Casimir inequalities for a spin-½ Heisenberg strip with three sites, one triangle and three squares per cell

Each cell n ∈ ℤ has spins aₙ, bₙ and cₙ of length ½ (ħ = 1), and

H = Σₙ [2 (aₙ·bₙ + aₙ·cₙ + bₙ·cₙ + cₙ·aₙ₊₂) + 3 (aₙ·bₙ₊₁ + cₙ·aₙ₊₁)].

Bound the ground-state energy per cell, e, in exact rationals by adding angular momenta.

Bounds and percentage ranges are rounded outwards (lower ends down, upper ends up). The gap and percentages come from the printed bounds.

Averaged over n, let x = ⟨aₙ·bₙ⟩, y = ⟨aₙ·cₙ⟩, z = ⟨aₙ·bₙ₊₁⟩, u = ⟨bₙ·cₙ⟩, v = ⟨cₙ·aₙ₊₁⟩ and w = ⟨cₙ·aₙ₊₂⟩, so that e = 2x + 2y + 3z + 2u + 3v + 2w. A block here is two groups of spins, with one coupling inside each and one between them. The pairs in a group of total length A add up to [A(A + 1) − Σs(s + 1)]/2, and groups of lengths A ≥ B have a scalar product in [−B(A + 1), AB]. A block's lowest level is a linear inequality on the means, and a linear program combines these.

Single bonds give x ≥ −3/4, y ≥ −3/4, z ≥ −3/4, u ≥ −3/4, v ≥ −3/4 and w ≥ −3/4, so e ≥ −3/2 − 3/2 − 9/4 − 3/2 − 9/4 − 3/2 = −21/2 = −10.5.

Blocks of three spins:
- (a₁ + b₁ + c₁)² ≥ 3/4 (spin ½ or more) puts its three pairs' sum at or above (3/4 − 3×3/4)/2, so x + y + u ≥ −3/4 (the last optimum had −9/4).
- a₂·(c₁ + b₃) ≥ −½×(1 + 1), so z + v ≥ −1 (was −3/2).
- a₃·(c₁ + b₄) ≥ −½×(1 + 1), so z + w ≥ −1 (was −3/2).
- c₁·(a₂ + a₃) ≥ −½×(1 + 1), so v + w ≥ −1 (was −3/2).
Then e = 2(x + y + u) + 2(z + v) + (z + w) + (v + w) ≥ −3/2 − 2 − 1 − 1 = −11/2 = −5.5. An optimal point is x = −1/2, y = 1/4, z = −1/2, u = −1/2, v = −1/2, w = −1/2.

Blocks of four spins:
- a₃·(c₁ + c₂ + b₄) ≥ −½×(3/2 + 1), so z + v + w ≥ −5/4 (was −3/2).
Then e = 2(x + y + u) + (z + v) + 2(z + v + w) ≥ −3/2 − 1 − 5/2 = −5. An optimal point is x = −1/4, y = 0, z = −1/2, u = −1/2, v = −1/2, w = −1/4. Such blocks of five or six gain nothing in x, y, z, u, v and w alone.

Bring in the uncoupled p = ⟨cₙ·bₙ₊₁⟩, q = ⟨bₙ·bₙ₊₁⟩, r = ⟨cₙ·cₙ₊₁⟩ and t = ⟨cₙ·bₙ₊₂⟩, which must cancel in the end:
- With c₁ + b₂ + c₂ + b₃ of length 0, 1 or 2, 4 a₂·(c₁ + b₂ + c₂ + b₃) + c₁·b₂ + c₁·c₂ + c₁·b₃ + b₂·c₂ + b₂·b₃ + c₂·b₃ is at least 0 − 3/2 = −3/2, −4 − 1/2 = −9/2 or −6 + 3/2 = −9/2, so 4x + 4y + 4z + u + 4v + 2p + q + r + t ≥ −9/2.
- b₂·(a₁ + c₂) ≥ −½×(1 + 1), so z + u ≥ −1.
- c₁·(b₁ + a₂ + a₃) ≥ −½×(3/2 + 1), so u + v + w ≥ −5/4.
- With b₁ + c₁ of length 0 or 1, −2 b₂·(b₁ + c₁) + b₁·c₁ is at least 0 − 3/4 = −3/4 or −1 + 1/4 = −3/4, so u − 2p − 2q ≥ −3/4.
- With b₂ + c₂ of length 0 or 1, −2 c₁·(b₂ + c₂) + b₂·c₂ is at least 0 − 3/4 = −3/4 or −1 + 1/4 = −3/4, so u − 2p − 2r ≥ −3/4.
- c₁·b₃ ≤ ½×½, so t ≤ 1/4.
Then e = (1/4)(4x + 4y + 4z + u + 4v + 2p + q + r + t) + (x + y + u) + (1/4)(z + u) + (7/4)(z + v + w) + (1/4)(u + v + w) + (1/8)(u − 2p − 2q) + (1/8)(u − 2p − 2r) − (1/4)t ≥ −9/8 − 3/4 − 1/4 − 35/16 − 5/16 − 3/32 − 3/32 − 1/16 = −39/8 = −4.875. An optimal point is x = −1/4, y = 0, z = −1/2, u = −1/2, v = −3/8, w = −3/8, p = 1/8, q = 0, r = 0, t = 1/4.

All two-group blocks of up to six among nine consecutive spins (ordered a₁, b₁, c₁, a₂, …), with 24 unknowns, give e ≥ −4.5938 from 17 inequalities, a separate certificate that is not printed. The uncoupled p, q, r and t were picked with hindsight, by trying subsets of the means in this program's certificate.

From above, take products of blocks in which two groups at full length are coupled to their least total spin. The projection theorem gives the moments, and a bond between blocks has their product. Periods of 1, 2 and 3 cells were searched.
- Single spins, repeated every cell: point a₁ up and b₁, c₁ down. Then x = −1/4, y = −1/4, z = −1/4, u = 1/4, v = −1/4 and w = −1/4, so e ≤ −5/2 = −2.5.
- Pairs, repeated every three cells: couple a₁ with b₂ to a singlet, so that ⟨a₁·b₂⟩ = −3/4; likewise c₁ with a₂; likewise c₂ with a₃; likewise b₃ with c₃; point b₁ up. Then x = 0, y = 0, z = (−3/4 + 2×0)/3 = −1/4, u = (2×0 − 3/4)/3 = −1/4, v = (−2×3/4 + 0)/3 = −1/2 and w = 0, so e ≤ −11/4 = −2.75.
- Up to four spins, repeated every two cells: couple c₁ + b₃ (spin 1) with a₂ + a₃ (spin 1) to a singlet, so that, for example, ⟨c₁·a₂⟩ = −1/2; couple b₂ with c₂ to a singlet, so that ⟨b₂·c₂⟩ = −3/4. Then x = (−1/2 + 0)/2 = −1/4, y = 0, z = (0 − 1/2)/2 = −1/4, u = (0 − 3/4)/2 = −3/8, v = (−1/2 + 0)/2 = −1/4 and w = (−1/2 + 0)/2 = −1/4, so e ≤ −13/4 = −3.25.

Numerically, locally translation-invariant density matrices on 11 spins certify e ≥ −4.115 (1 s for the best cluster tried), and a matrix-product state of bond dimension 32 certifies e ≤ −3.993 (3 s). The gap between the rational bounds −4.5938 (from all two-group blocks) and −13/4 is 1.34, about 34% of |e| ≈ 3.993. By the numerical bounds, the rational lower bound's own error is 35 to 45% of that gap.

The matrix-product state has x = −0.158, y = −0.109, z = −0.430, u = −0.256, v = −0.407, w = −0.218, p = 0.056, q = 0.099, r = 0.126 and t = 0.210 (uncertified). Its excess over −39/8 is the sum of each inequality's slack times its multiplier:

inequality | slack | multiplier | product
4x + 4y + 4z + u + 4v + 2p + q + r + t ≥ −9/2 | 0.375 | 1/4 | 0.094
x + y + u ≥ −3/4 | 0.227 | 1 | 0.227
z + u ≥ −1 | 0.314 | 1/4 | 0.079
z + v + w ≥ −5/4 | 0.195 | 7/4 | 0.341
u + v + w ≥ −5/4 | 0.369 | 1/4 | 0.092
u − 2p − 2q ≥ −3/4 | 0.184 | 1/8 | 0.023
u − 2p − 2r ≥ −3/4 | 0.130 | 1/8 | 0.016
t ≤ 1/4 | 0.040 | 1/4 | 0.010

These products, from the rounded means, add up to 0.882.

With coupling J on the x, y, u and w bonds, e = Jx + Jy + 3z + Ju + 3v + Jw. Leaving out the uncoupled pairs, the inequalities above give:

J | optimal x, y, z, u, v, w | e ≥
0 to 3 | −1/4, 0, −1/2, −1/2, −1/2, −1/4 | −3 − J
3 to 12 | −1/4, −1/4, −1/4, −1/4, −1/4, −3/4 | −3/2 − (3/2)J